Spin conditions in density-matrix bounds: CAs at 2.8 Å, (9e, 8o)

The bond is stretched from 1.67 to 2.8 Å. H is the Coulomb Hamiltonian of 9 electrons in the 8 natural orbitals of a ²B₁ CASSCF/def2-SVP solution, with 15 inner orbitals (8 a₁, 1 a₂, 3 b₁, 3 b₂) kept full. This finite model is defined by its integrals in double precision, and its lower bounds say nothing about the continuum.

Orbitals (C2v labels; main atomic weights):
1 (a₁): As 4sσ
2 (a₁): C 2sσ
3 (a₁): σ; C 2p 50%, As 4p 49%
4 (b₂): π; As 4p 52%, C 2p 48%
5 (b₁): As 4pπ
6 (b₂): π*; C 2p 52%, As 4p 48%
7 (a₁): σ*; C 2p 49%, As 4p 49%
8 (b₁): C 2pπ

The determinant Φ with occupations |22221000⟩ and unpaired spins up lies at −2271.3636 hartree. E is H's lowest doublet eigenvalue, in millihartree (mEh) from there, and −E will be called the correlation energy. How much does each way of imposing the spin tighten the lower bound, and can the bounds order the doublet and the quartet of this H?

Energy bounds are rounded outwards (lower ones down, upper ones up). The gaps and percentages that follow come from the printed numbers.

⟨H⟩ is linear in the one- and two-electron density matrices (the moments), so its minimum under conditions that every state obeys is a lower bound, here certified in interval arithmetic. The minimizing moments are called the optimum. With annihilators a, occupations n = a†a and their total N, ⟨B†B⟩ ≥ 0 for any linear combination B of monomials aa (D), a†a† (Q) or a†a (G). For aaa (T1) or a†aa (T2), the three-electron terms cancel in ⟨B†B + BB†⟩ ≥ 0. T2′ is ⟨B†B + CC†⟩ ≥ 0, where C is of type a†aa and B adds single annihilators to it.

Full CI (588 ²B₁ functions) gives a state Ψ with the leading weights |22221000⟩ 0.413, |22201200⟩ 0.178, |22211100⟩ 0.142, |22111110⟩ 0.069, |22021020⟩ 0.050, |22001220⟩ 0.039 and occupations 1.998, 1.949, 1.638, 1.270, 0.996, 0.732, 0.362, 0.056. With such a weight, Φ may lie well above the Hartree–Fock determinant, which would make relative gaps look smaller. Another doublet lies only about 21 mEh higher, so an optimum may resemble a mixture of states more than Ψ. Ψ proves E ≤ −226.26 and is numerically exact, so a lower bound's gap to that is its own slack. The lowest quartet (⁴B₁, led by |22211100⟩ 0.686, |22011120⟩ 0.107) is at most −216.21 and the lowest sextet (⁶A₁, led by |22111101⟩ 0.738, |22011111⟩ 0.193) is at most −191.7.

With only ⟨X(N − 9)⟩ = 0, for X = 1 or a†a, every spin is admitted. ⟨X(S_z − 1/2)⟩ = 0 admits every S ≥ 1/2. ⟨S²⟩ = 3/4 can also be put on spin-averaged moments. One can also fix ⟨S²⟩ together with any S_z of the doublet. In the top component, S_z = 1/2, which is Ψ's and has 5 ↑ and 4 ↓ electrons, ⟨S₋S₊⟩ = 3/4 − 1/2×3/2 = 0, so ⟨XS₊⟩ = 0 as well.

Lower bounds on E, with gaps over the correlation energy (– was not run):
imposed | moments | DQG | DQG+T1 | DQG+T1+T2′ | seconds | ⟨S²⟩ at DQG
no spin | 352 | −256.9 (14%) | −245.30 (8.4%) | −229.40 (1.4%) | 0.09/0.2/1.4 | 1.23
S², averaged | 352 | −256.7 (13%) | −245.29 (8.4%) | −229.26 (1.3%) | 0.09/0.2/1.3 | 0.75
S_z = 1/2 alone | 876 | −253.8 (12%) | −242.25 (7.1%) | – | 0.4/0.8 | 1.87
S², S_z = 1/2, S₊ | 876 | −251.7 (11%) | −240.60 (6.3%) | −228.35 (0.92%) | 0.5/0.8/6.5 | 0.75

The top component closes 16% of the averaged DQG gap.

With S_z = 1/2 alone, the DQG optimum breaks ⟨XS₊⟩ = 0 for X = a†₄↓a₄↑.
term of XS₊ | Ψ | that optimum
a†₁↑a†₄↓a₄↑a₁↓ | 0.000 | 0.001
a†₂↑a†₄↓a₄↑a₂↓ | 0.000 | 0.000
a†₃↑a†₄↓a₄↑a₃↓ | −0.032 | 0.043
n₄↓ − n₄↑n₄↓ | 0.060 | 0.154
a†₄↓a†₅↑a₅↓a₄↑ | −0.053 | 0.075
a†₄↓a†₆↑a₆↓a₄↑ | 0.037 | 0.072
a†₄↓a†₇↑a₇↓a₄↑ | −0.012 | 0.006
a†₄↓a†₈↑a₈↓a₄↑ | 0.000 | 0.008
sum | 0.000 | 0.359

Even in the top component, the DQG optimum violates T1, for example on orbitals 5 [As 4pπ] and 8 [C 2pπ]. For B = a₈↑a₅↓a₅↑ (braces are anticommutators), {B†, B} = n₅↑n₅↓n₈↑ + (1−n₅↑)(1−n₅↓)(1−n₈↑) = 1 − n₅↑ − n₅↓ − n₈↑ + n₅↑n₅↓ + n₅↑n₈↑ + n₅↓n₈↑ has the mean 0.001 in Ψ, but −0.018 in that optimum. Alone, this inequality gains next to nothing.

There too, the DQG optimum violates T2, for example on orbitals 3 [σ], 7 [σ*] and 8 [C 2pπ]. For B = a†₈↑a₇↑a₃↑, {B†, B} = n₃↑n₇↑(1−n₈↑) + (1−n₃↑)(1−n₇↑)n₈↑ = n₈↑ + n₃↑n₇↑ − n₃↑n₈↑ − n₇↑n₈↑ has the mean 0.058 in Ψ, but −0.020 in that optimum. Alone, this inequality gains next to nothing.

With averaged moments, the DQG optimum violates T1, for example on orbitals 5 [As 4pπ] and 8 [C 2pπ]. For B = a₈↑a₅↓a₅↑, {B†, B} = n₅↑n₅↓n₈↑ + (1−n₅↑)(1−n₅↓)(1−n₈↑) = 1 − n₅↑ − n₅↓ − n₈↑ + n₅↑n₅↓ + n₅↑n₈↑ + n₅↓n₈↑ has the mean 0.002 in the averaged Ψ, but −0.024 in that optimum.

The quartet is bounded with averaged moments and ⟨S²⟩ = 15/4. With the top component's bounds and the two trial energies, that encloses its height above the doublet.
conditions | quartet ≥ | at least | at most
DQG | −253.4 | −253.4 − (−226.26) = −27.14 | −216.21 − (−251.7) = 35.49
DQG+T1 | −238.4 | −238.4 − (−226.26) = −12.14 | −216.21 − (−240.60) = 24.39
DQG+T1+T2′ | −221.85 | −221.85 − (−226.26) = 4.41 | −216.21 − (−228.35) = 12.14
DQG+T1+T2′ proves that the doublet is the lower of the two in these orbitals, and the last rung pins the splitting to a width of 7.73, or 77% of the trial energies' difference.